Order of two Bloch levels at Γ in a rectangular lattice with plane group p2mg

A particle in the infinite continuum has H = −∇² + V, with

V = 0.8 C₁ − 0.5 C₂
C₁ = sin x sin y
C₂ = sin x sin 2y

The coordinates are the phases bᵢ·r of the cell's reciprocal basis, so ∇² = ∂x² + 0.75∂y², with energies in units of ħ²b₁²/2m. Reciprocal vectors G = (h, j) have integer entries, and |G|² = h² + 0.75j².

At Bloch vector k = (0, 0), sector A is even under (x, y) → (−x + π, y), and odd under (x + π, −y). Sector B is even under (−x + π, y) and (x + π, −y). Bound their lowest levels, E_A and E_B, and Δ = E_B − E_A.

Bounds are rounded outwards (lower ones down, upper ones up). Percentages and bounds on Δ come from the printed numbers.

Term by term V ≥ −(0.8×1 + 0.5×1) = −1.3, and subdividing the cell proves V ≥ v = −1.13.

Sector A has symmetrized waves of kinetic energy 0.75, 1, 1.75, …, of which eight are needed.

function | kinetic energy t | mean square
f₁ = sin y | 0.75 | 1/2
f₂ = sin x | 1 | 1/2
f₃ = sin x cos y | 1.75 | 1/4
f₄ = sin 2y | 3 | 1/2
f₅ = sin x cos 2y | 4 | 1/4
f₆ = cos 2x sin y | 4.75 | 1/4
f₇ = cos 2x sin 2y | 7 | 1/4
f₈ = sin x cos 3y | 7.75 | 1/4

C₁f₁ = (1/2) f₂ − (1/2) f₅
C₂f₁ = (1/2) f₃ − (1/2) f₈
Vf₁ = 0.4 f₂ − 0.25 f₃ − 0.4 f₅ + 0.25 f₈
C₁f₂ = (1/2) f₁ − (1/2) f₆
C₂f₂ = (1/2) f₄ − (1/2) f₇
Vf₂ = 0.4 f₁ − 0.25 f₄ − 0.4 f₆ + 0.25 f₇

So f₁ has energy θ = 0.75, and squared couplings (after normalization) w₂ = 0.4² = 0.16, w₃ = 0.25²/2 = 0.03125, w₅ = 0.4²/2 = 0.08 and w₈ = 0.25²/2 = 0.03125. Orthogonal to f₁ and f₂, H ≥ t + v ≥ 1.75 − 1.13 = 0.62. So E = 0.33 is a lower bound if the Schur complement of H − E on f₁ and f₂ is nonnegative. Each other function lowers that by at most the product of its couplings over t + v − E, which leaves 1/2 × [[a, b], [b, c]], with
a = 0.42 − 0.03125/0.29 − 0.08/2.54 − 0.03125/6.29 ≥ 0.275
c = 0.67 − 0.0625/1.54 − 0.08/3.29 − 0.03125/5.54 ≥ 0.599
b = 0.4
As a > 0 and ac ≥ b², E_A ≥ 0.33. From above, f₁ + u f₂ has energy (0.75 + 0.8 u + u²)/(1 + u²), and u = −0.74 gives E_A ≤ 0.46.

Sector B starts at t = 0, 0.75, 1.75, …, of which ten are needed.

function | t | mean square
g₁ = 1 | 0 | 1
g₂ = cos y | 0.75 | 1/2
g₃ = sin x sin y | 1.75 | 1/4
g₄ = cos 2y | 3 | 1/2
g₅ = cos 2x | 4 | 1/2
g₆ = sin x sin 2y | 4 | 1/4
g₇ = cos 2x cos y | 4.75 | 1/4
g₈ = cos 3y | 6.75 | 1/2
g₉ = cos 2x cos 2y | 7 | 1/4
g₁₀ = cos 2x cos 3y | 10.75 | 1/4

C₁g₁ = g₃
C₂g₁ = g₆
Vg₁ = 0.8 g₃ − 0.5 g₆
C₁g₃ = (1/4) g₁ − (1/4) g₄ − (1/4) g₅ + (1/4) g₉
C₂g₃ = (1/4) g₂ − (1/4) g₇ − (1/4) g₈ + (1/4) g₁₀
Vg₃ = 0.2 g₁ − 0.125 g₂ − 0.2 g₄ − 0.2 g₅ + 0.125 g₇ + 0.125 g₈ + 0.2 g₉ − 0.125 g₁₀

Here θ = 0, and w₃ = 0.8²/4 = 0.16 and w₆ = 0.5²/4 = 0.0625. Keeping g₁ and g₃, with E = −0.399 below 0.75 − 1.13:
a = 0.399 − 0.0625/3.269 ≥ 0.3798
c = 0.53725 − 0.0078125/0.019 − 0.02/2.269 − 0.02/3.269 − (1/256)/4.019 − 0.0078125/6.019 − 0.01/6.269 − (1/256)/10.019 ≥ 0.1068
b = 0.2
As a > 0 and ac ≥ b², E_B ≥ −0.399. From above, g₁ + u g₃ has energy (0.4 u + 0.4375 u²)/(1 + 0.25 u²), and u = −0.44 gives E_B ≤ −0.087.

So far −0.859 ≤ Δ ≤ −0.417, which already puts B lower. Now let P project on a sector's n functions of least kinetic energy, listed above or not. Ritz's upper bound ignores the rest. Schur's lower bound keeps the couplings to them, but lowers V to −1.13 among them. Aronszajn's lowers W = V + 1.13 ≥ 0 to WP(PWP)⁻¹PW, and also bounds the second level, which Temple's inequality needs.

sector | n | Ritz (upper) | Schur | Aronszajn | Temple | (upper − best lower)/splitting | time
A | 1 | 0.75 | −0.30 | −0.17 | no bound | 181% | 3 ms
A | 3 | 0.441 | 0.381 | 0.387 | 0.242 | 11% | 3 ms
A | 7 | 0.4051 | 0.3975 | 0.3978 | 0.3513 | 1.4% | 3 ms
A | 16 | 0.398531 | 0.398516 | 0.398516 | 0.398282 | 0.0030% | 3 ms
A | 37 | 0.39851735 | 0.39851734 | 0.39851734 | 0.39851733 | 2.0×10⁻⁶% | 5 ms
B | 1 | 0.00 | −0.39 | −0.39 | no bound | 77% | 3 ms
B | 3 | −0.088 | −0.116 | −0.114 | −0.190 | 5.1% | 3 ms
B | 7 | −0.1080 | −0.1092 | −0.1092 | −0.1171 | 0.24% | 4 ms
B | 16 | −0.1090268 | −0.1090320 | −0.1090320 | −0.1091246 | 0.0010% | 4 ms

Hence −0.50754935 ≤ Δ ≤ −0.50754414, and B is lower. Among all the levels at this k (uncertified), E_A is band 2 and E_B is band 1.

First-order perturbation theory gives Δ = −0.75. Second order gives 0.75 − 0.16/0.25 − 0.03125/1 − 0.08/3.25 − 0.03125/7 ≈ 0.04967 for A, which is provably too low, by about 69% of |Δ|. For B it gives 0 − 0.16/1.75 − 0.0625/4 ≈ −0.10705, which is provably too high, by about 0.39% of |Δ|.

Against E_B ≈ −0.109032 (from a more precise calculation), at n = 7 the Ritz value, −0.108078, is 0.000954 too high and the Schur bound, −0.109198, is 0.000166 too low. The omitted part of the state has mean kinetic energy 7.4 and mean potential −0.1 (uncertified), where the bound assumes −1.13. Giving every omitted function the least of their kinetic energies, 6.75, makes the Schur bound −0.109360, which multiplies its error by 2.0. Using the floor −1.3 instead makes the Schur bound −0.109230, which multiplies its error by 1.2.